Consistent marginals for the spin-1 Heisenberg J₁–J₂ chain with biquadratic exchange

Each site n ∈ ℤ has a spin Sₙ of length 1 (ħ = 1), and

H = Σₙ [Sₙ·Sₙ₊₁ + 2 [Sₙ·Sₙ₊₂ + (Sₙ·Sₙ₊₁)²] + 4 (Sₙ·Sₙ₊₂)²].

Bound the ground-state energy per site, e, by requiring a cluster's density matrix to look translation invariant.

Gaps and percentages come from the printed, rounded numbers, unless stated otherwise.

On S₁…S₄, sharing each term equally among its copies gives

K = (1/3) (S₁·S₂ + S₂·S₃ + S₃·S₄) + S₁·S₃ + S₂·S₄ + (2/3) [(S₁·S₂)² + (S₂·S₃)² + (S₃·S₄)²] + 2 [(S₁·S₃)² + (S₂·S₄)²],

whose translates add up to H. The lowest sectors of K begin at 5.401 for total spin 0 (3 multiplets), 4.104 for 1 (6) and 4.683 for 2 (6). So e ≥ 4.104 (bounds are verified and rounded outwards). Averaged over translations, the true state has the same reduced density matrix (marginal) on S₁S₂S₃ and S₂S₃S₄, and minimizing ⟨K⟩ under that condition raises the bound to 4.25. To see what matters, each row below requires one more operator to have the same mean on all its copies in the cluster. Each was picked for its gain and simplicity, from up to 13 tried at that step.

operator | copies' means in the previous optimal density matrix | e ≥ | part of the full gain so far | lost if only this row is dropped (from unrounded values)
Sₙ·Sₙ₊₁ | −0.24, −0.62, −0.24 | 4.199 | 65% | 93%
(Sₙ·Sₙ₊₁)² | 1.29, 1.11, 1.29 | 4.238 | 92% | 32%
{Sₙ₊₁·Sₙ, Sₙ·Sₙ₊₂} (anticommutator) | 0.54, 0.36 | 4.25 | 100% | 8%

The multipliers of these conditions add terms that cancel between translates. Rounded, they give the certificate

K′ = 0.75 S₁·S₂ − 0.25 S₂·S₃ + 0.5 S₃·S₄ + S₁·S₃ + S₂·S₄ + 0.875 (S₁·S₂)² + 0.25 (S₂·S₃)² + 0.875 (S₃·S₄)² + 2 (S₁·S₃)² + 2 (S₂·S₄)² + 0.125 {S₂·S₁, S₁·S₃} − 0.125 {S₃·S₂, S₂·S₄}.

The lowest sectors of K′ begin at 5.283 for total spin 0, 4.25 for 1 and 4.285 for 2. So e ≥ 4.25.

On S₁…S₆, equal shares give 4.324, and equal marginals on S₁…S₅ and S₂…S₆ give 4.466.

operator | copies' means in the previous optimal density matrix | e ≥ | part of the full gain so far
Sₙ·Sₙ₊₂ | −0.96, −0.68, −0.68, −0.96 | 4.457 | 94%
(Sₙ·Sₙ₊₁)(Sₙ₊₂·Sₙ₊₃) | 0.15, 0.27, 0.15 | 4.465 | 99%

Rounded, the multipliers of these conditions give

K″ = 0.2 S₁·S₂ + 0.2 S₂·S₃ + 0.2 S₃·S₄ + 0.2 S₄·S₅ + 0.2 S₅·S₆ + 0.3 S₁·S₃ + 0.7 S₂·S₄ + 0.7 S₃·S₅ + 0.3 S₄·S₆ + 0.4 (S₁·S₂)² + 0.4 (S₂·S₃)² + 0.4 (S₃·S₄)² + 0.4 (S₄·S₅)² + 0.4 (S₅·S₆)² + (S₁·S₃)² + (S₂·S₄)² + (S₃·S₅)² + (S₄·S₆)² − 0.1 (S₁·S₂)(S₃·S₄) + 0.2 (S₂·S₃)(S₄·S₅) − 0.1 (S₃·S₄)(S₅·S₆).

The lowest sectors of K″ begin at 4.4608 for total spin 0, 4.869 for 1 and 4.751 for 2. So e ≥ 4.460. The last row's 4.465 uses the multipliers before rounding, and the full 4.466 uses all the conditions, in separate certificates.

Matrix-product states of bond dimension χ give e ≤ 5.621 (χ = 2), 5.288 (χ = 4), 5.119 (χ = 8), 5.055 (χ = 16) and 5.031 (χ = 32). The best product state found has 6.000, so the correlation energy is about 0.969. The table's three lower bounds impose no condition, equal means for the terms of H, and equal marginals. The gap from the third to 5.031 is given relative to the correlation energy.

cluster | states | no condition | terms of H | marginals | gap | time
S₁S₂S₃ | 27 | 3 | 3 | 3 | 210% | 0.3 s
S₁…S₄ | 81 | 4.104 | 4.238 | 4.25 | 81% | 0.08 s
S₁…S₅ | 243 | 4.436 | 4.466 | 4.466 | 58% | 0.1 s
S₁…S₆ | 729 | 4.324 | 4.466 | 4.466 | 58% | 0.2 s
S₁…S₇ | 2187 | 4.607 | 4.726 | 4.815 | 22% | 4 s

Hence 4.815 ≤ e ≤ 5.031. The lower bound comes from the marginals on S₁…S₇, by a separate certificate that is not printed. On S₁…S₇, operators outside H close 29% of the gap left at 4.726.

uncertified mean | optimum on 4 spins | on 7 | trial state
Sₙ·Sₙ₊₁ | −0.250 | −0.222 | −0.195
Sₙ·Sₙ₊₂ | −1.000 | −0.649 | −0.565
(Sₙ·Sₙ₊₁)² | 1.250 | 1.138 | 1.138
(Sₙ·Sₙ₊₂)² | 1.000 | 1.015 | 1.020
{Sₙ₊₁·Sₙ, Sₙ·Sₙ₊₂} | 0.500 | 0.265 | 0.192

The optimum has entropy 1.58 bits on S₁…S₄ but 2.92 on S₁S₂S₃, a drop that no translation-invariant state can have. On S₁…S₇ the drop is 0.61 bits.

With coefficient g on O = (Sₙ·Sₙ₊₂)², equal marginals within S₁…S₆ and freshly optimized trial states with χ ≤ 16 give:

g | e ≥ | e ≤ | product state | gap | ⟨O⟩ at the optimum | in the trial state
1 | 1.423 | 1.746 | 2.400 | 49% | 1.044 | 1.501
2 | 2.450 | 2.973 | 4.000 | 51% | 1.015 | 1.093
4 | 4.466 | 5.055 | 6.000 | 62% | 1.004 | 1.019
6 | 6.472 | 7.081 | 8.000 | 66% | 1.002 | 1.009
8 | 8.475 | 9.096 | 10.000 | 69% | 1.001 | 1.006